Grand potential of free fermions on the prismatic pentagonal lattice with two types of bond at T = 1

The infinite prismatic pentagonal lattice has sites A, B and C in each cell (r₁,r₂). With a bare letter meaning cell 0, the bonds of type 1 are the translates of A–B, A–B(−1,0), A–C(0,−1) and B–C; those of type 2 are the translates of C–C(1,0). Spinless fermions hop with the one-particle matrix h, whose elements are −3 on type 1 and −1 on type 2, at zero chemical potential. With Boltzmann's constant 1, bound W = −T ln 2 − Ω, where Ω is the grand potential per site.

Bounds are rounded outwards (lower ones down, upper ones up), and the gaps between them come from the printed numbers.

Over h's eigenvalues ε, Ω = ⟨ε⟩/2 − T⟨ln 2cosh(ε/2T)⟩. So W is the mean of g(x) = ln cosh((1/2)√x) over the spectrum of x = h². As a sum of T ln(1 + x/ν²) over Matsubara frequencies ν, g has derivatives of alternating sign. The largest absolute row sum of h is 9, so x ≤ 81.

Summing the squares in a row of hᵏ gives the diagonal of h²ᵏ.
At A and B, h²: 3×3² = 27; h⁴: 27² + 5×9² + 2×3² = 1152; h⁶: 2×135² + 114² + 8×27² + 8×9² + 2×3² = 55944; h⁸: 1152² + 2×567² + 3×504² + 2×171² + 3×162² + 4×90² + 4×81² + 5×54² + 10×27² + 4×9² + 2×3² = 2950200.
At C, h²: 2×3² + 2×1² = 20; h⁴: 20² + 4×9² + 4×3² + 2×1² = 762; h⁶: 2×114² + 2×39² + 8×27² + 8×9² + 4×3² + 2×1² = 35552; h⁸: 762² + 4×504² + 4×171² + 2×162² + 4×90² + 4×81² + 2×58² + 10×54² + 4×27² + 4×9² + 4×3² + 2×1² = 1863970.

For k = 0, 1, …, the moments mₖ = ⟨xᵏ⟩ begin 1, 74/3, 1022, 147440/3, 7764370/3, 145427148, 8579308736, 525458816308. The means of (81 − x)xᵏ begin 169/3, 976, 100906/3, 4178270/3, 64210842, 3200290252.

A Gauss, Radau or Lobatto rule replaces the spectrum by a few weighted nodes with the same moments up to order K, fixing none, one or both ends of x's range as nodes. The others are the roots of a polynomial that is orthogonal under the weight which vanishes at those ends. The rule integrates a Hermite interpolant of g, whose remainder has one sign, so rules with a node at 0 give lower bounds and the others upper bounds.
K = 1: Lobatto gives (169/243) g(0) + (74/243) g(81), so W ≥ 1.159.
   Gauss gives g(74/3), so W ≤ 1.798.
K = 2: Radau gives 0.4047 g(0) + 0.5953 g(1533/37), so W ≥ 1.504.
   Radau gives 0.8847 g(2928/169) + 0.1153 g(81) ≈ 1.242 + 0.439, so W ≤ 1.681.
K = 3: Lobatto gives 0.3458 g(0) + 0.60856 g(34.462) + 0.04561 g(81) ≈ 0 + 1.3661 + 0.1736, so W ≥ 1.539.
   Gauss, from the roots of 1861x² − 107718x + 755102, gives 0.6028 g(8.161) + 0.39716 g(49.721) ≈ 0.4769 + 1.1253, so W ≤ 1.603.
K = 4: Radau, from the roots of 377551x² − 30628085x + 516751205, gives 0.2847 g(0) + 0.4884 g(23.93) + 0.22694 g(57.191) ≈ 0 + 0.8597 + 0.7009, so W ≥ 1.560.
   Radau, from the roots of x² − 48.4290x + 241.978, gives 0.5126 g(5.657) + 0.4633 g(42.77) + 0.02409 g(81) ≈ 0.300 + 1.194 + 0.092, so W ≤ 1.586.

Gaps are relative to the last row's midpoint, W ≈ 1.57, and some odd K are skipped.
K | W ≥ | W ≤ | gap/W
5 | 1.565 | 1.576 | 0.70%
6 | 1.5690 | 1.5735 | 0.29%
7 | 1.5699 | 1.5719 | 0.13%
8 | 1.57057 | 1.57144 | 0.055%
10 | 1.57086 | 1.57104 | 0.011%
12 | 1.570928 | 1.570963 | 0.0022%
14 | 1.5709407 | 1.5709482 | 0.00048%
16 | 1.5709433 | 1.5709450 | 0.00011%
17 | 1.57094363 | 1.57094437 | 4.7×10⁻⁵%
These rules and 20 exact moments took 0.2 s. The high-temperature series begins with about 3.083 − 5.323 + 17.06 − 68.20 ≈ −53.38, with growing terms. At K = 8, knowing only x ≤ 162 gives W ≤ 1.57168, and having no ceiling W ≤ 1.57188, which multiply the gap by 1.3 and 1.5.

The derivatives of ½√x tanh(√x/2T) and of √x alternate too. At K = 17, the first gives the energy −2.0718175 ≤ ⟨H − μN⟩ ≤ −2.0718083 per site, hence for the entropy s = (⟨H − μN⟩ − Ω)/T, 0.1922733 ≤ s ≤ 0.1922833. The second gives −2.164 ≤ Ω ≤ −2.144 at T = 0.